The quadrupole moment Θ_xx of cis-HSiSH from density matrices under an energy cap

HSiSH is a chain H–Si–S–H′ with dihedral angle τ (0° is cis), with z pointing from Si to S and H in the yz plane on the +y side. It has Si–H = 1.53 Å, Si–S = 2.16 Å, S–H′ = 1.36 Å, ∠HSiS = 95°, ∠H′SSi = 102° and τ = 0°. Ĥ is the Coulomb Hamiltonian of 8 electrons (24 more are frozen) in 8 orbitals: 11a′² 12a′² 3a″² 13a′² of Hartree–Fock (RHF) in cc-pVDZ, and the 4 virtual combinations closest to the STO-3G space. Its rounded integrals define a finite-basis problem, not the continuum one. Energies are in mEh, with totals counted from E(RHF) = −687.608 Eh. The Fock levels are 11a′ −556 (49% on S), 12a′ −427 (65% on S), 3a″ −395 (91% on S), 13a′ −346 (79% on Si), 4a″ 129 (91% on Si), 14a′ 318 (68% on Si), 15a′ 374 (39% on S) and 16a′ 470 (44% on Si). Percentages are uncertified weights of orbitals on atoms and, below, of vectors in excitations i → a of the RHF determinant (only the largest are listed).

ψ is the lowest of 924 ¹A′ states (in Cs), and A is the quadrupole moment Θ_xx, ½Σq(3x² − r²) over all charges q, about the centre of nuclear charge (in ea₀²). Operators are projected on these states. Enclose ⟨A⟩ in ψ by semidefinite programs over the 616 elements of the one- and two-electron density matrices, given the electron number N, the spin S and an upper bound U on the energy. Bounds are rounded outwards. Widths are taken from the printed bounds; other table entries, intermediate steps and diagnostics use unrounded values.

The one-electron matrix of A has the rounded eigenvalues −0.82, 0.74, 1.62, 2.61, 3.33, 4.49, 5.87, 6.59, and the nuclei and frozen electrons add −22.37. Filling the unrounded ones from either end with 4 pairs gives A₋ = −14.1 ≤ A ≤ A₊ = 18.2. Shell by shell, RHF gives −22.374 (nuclei and frozen electrons) + 2×3.708 (11a′) + 2×4.030 (12a′) − 2×0.688 (3a″) + 2×4.925 (13a′) ≈ 1.58. Every state has ⟨O†O⟩ ≥ 0 for O ~ aa (D), a†a† (Q) and a†a (G), and ⟨O†O + OO†⟩ ≥ 0 for aaa (T1). For O ~ a†a that keep its spin and spatial symmetry, the eigenstate ψ also obeys 16 Brillouin equations ⟨[Ĥ, O]⟩ = 0 (B) and, being the lowest, stability, ⟨[O†, [Ĥ, O]]⟩ ≥ 0 (St). So ⟨A⟩ lies between the extremes of A over all density matrices that pass these tests and have ⟨Ĥ⟩ ≤ U; no gap is needed. With U = −35.31, from full CI, verified dual solutions give these intervals, whose widths are in units of 0.122, the distance from RHF's 1.576 to the uncertified true 1.454:
conditions | largest block | seconds | energy ≥ | ⟨A⟩ | width
D and occupations ≤ 2 | 24 | 0.67 | −1645 | [−13.6, 17.5] | 250
DQ | 24 | 0.55 | −412 | [−4.5, 6.5] | 90
DQG | 40 | 1.0 | −41.9 | [0.6, 2.2] | 13
DQG + B | 40 | 1.3 | −41.9 | [1.12, 1.63] | 4.2
DQG + T1 | 94 | 3.9 | −37.3 | [1.02, 1.86] | 6.9
DQG + T1 + B | 94 | 3.7 | −37.3 | [1.30, 1.55] | 2.0

B removes 68% of the DQG width. It cannot raise the energy bound, since the relaxed set is closed under orbital rotations. T1 takes the distance from that bound to U from 6.59 to 1.99, for which a square-root law predicts a width of 1.6×√(1.99/6.59) ≈ 0.88; it is 0.84. Keeping occupations between 0 and 2, DQG + B gives [0.91, 1.68] without D, [0.99, 1.71] without Q and [−3.7, 5.9] without G.

On states of this N and S, with the squares O†O sorted by O's spin, the DQG certificates read, with rounded multipliers, A − 0.6 ⪰ 0.0596(U − Ĥ) + squares, whose mean in ψ includes 53% from singlet G, 25% from triplet G and 9.9% from singlet D; and 2.2 − A ⪰ 0.0559(U − Ĥ) + squares, whose mean in ψ includes 55% from singlet G, 26% from triplet G and 10% from singlet D. DQG's extreme one-electron density matrices (uncertified) differ most in:
element | of A | at the minimum | in ψ | at the maximum
13a′–14a′ | 1.42 | −0.125 | −0.018 | 0.082
11a′–15a′ | 1.76 | −0.070 | 0.001 | 0.066
3a″–4a″ | 0.44 | −0.125 | −0.064 | −0.014
12a′–16a′ | 0.93 | −0.022 | 0.008 | 0.053
The minimum has |⟨[Ĥ, O]⟩| = 110 for the rotation of 11a′ into 15a′, and a violated doublet T1 condition, led by a(13a′) a(13a′) a(16a′). The maximum has |⟨[Ĥ, O]⟩| = 130 for the rotation of 11a′ into 15a′, and a violated doublet T1 condition, led by a(13a′) a(13a′) a(4a″).

Looser caps give these intervals, beside the extremes over genuine states under the same cap:
cap U | all ¹A′ states (uncertified) | DQG | DQG + B | DQG + B + St
none | – | [−14.1, 18.2] | [−10.2, 14.5] | [−8.2, 12.3]
0 (RHF) | [−0.4, 3.2] | [−0.6, 3.3] | [0.2, 2.1] | [0.2, 2.1]
−33.9 (CISD) | [1.10, 1.80] | [0.6, 2.3] | [1.08, 1.65] | [1.08, 1.65]
−35.31 (full CI) | [1.424, 1.484] | [0.6, 2.2] | [1.12, 1.63] | [1.12, 1.63]

Under the RHF and CISD caps, DQG + B gives a narrower interval than perfect knowledge of which density matrices belong to states would. With no cap, B and St leave 63% of DQG's interval, and B alone 76%. The RHF value, 1.576, is first excluded by DQG + T1 + B, and that proves that correlation in this space lowers ⟨A⟩ by 0.02 to 0.28 ea₀². ⟨A⟩ is positive, as DQG is the first to prove.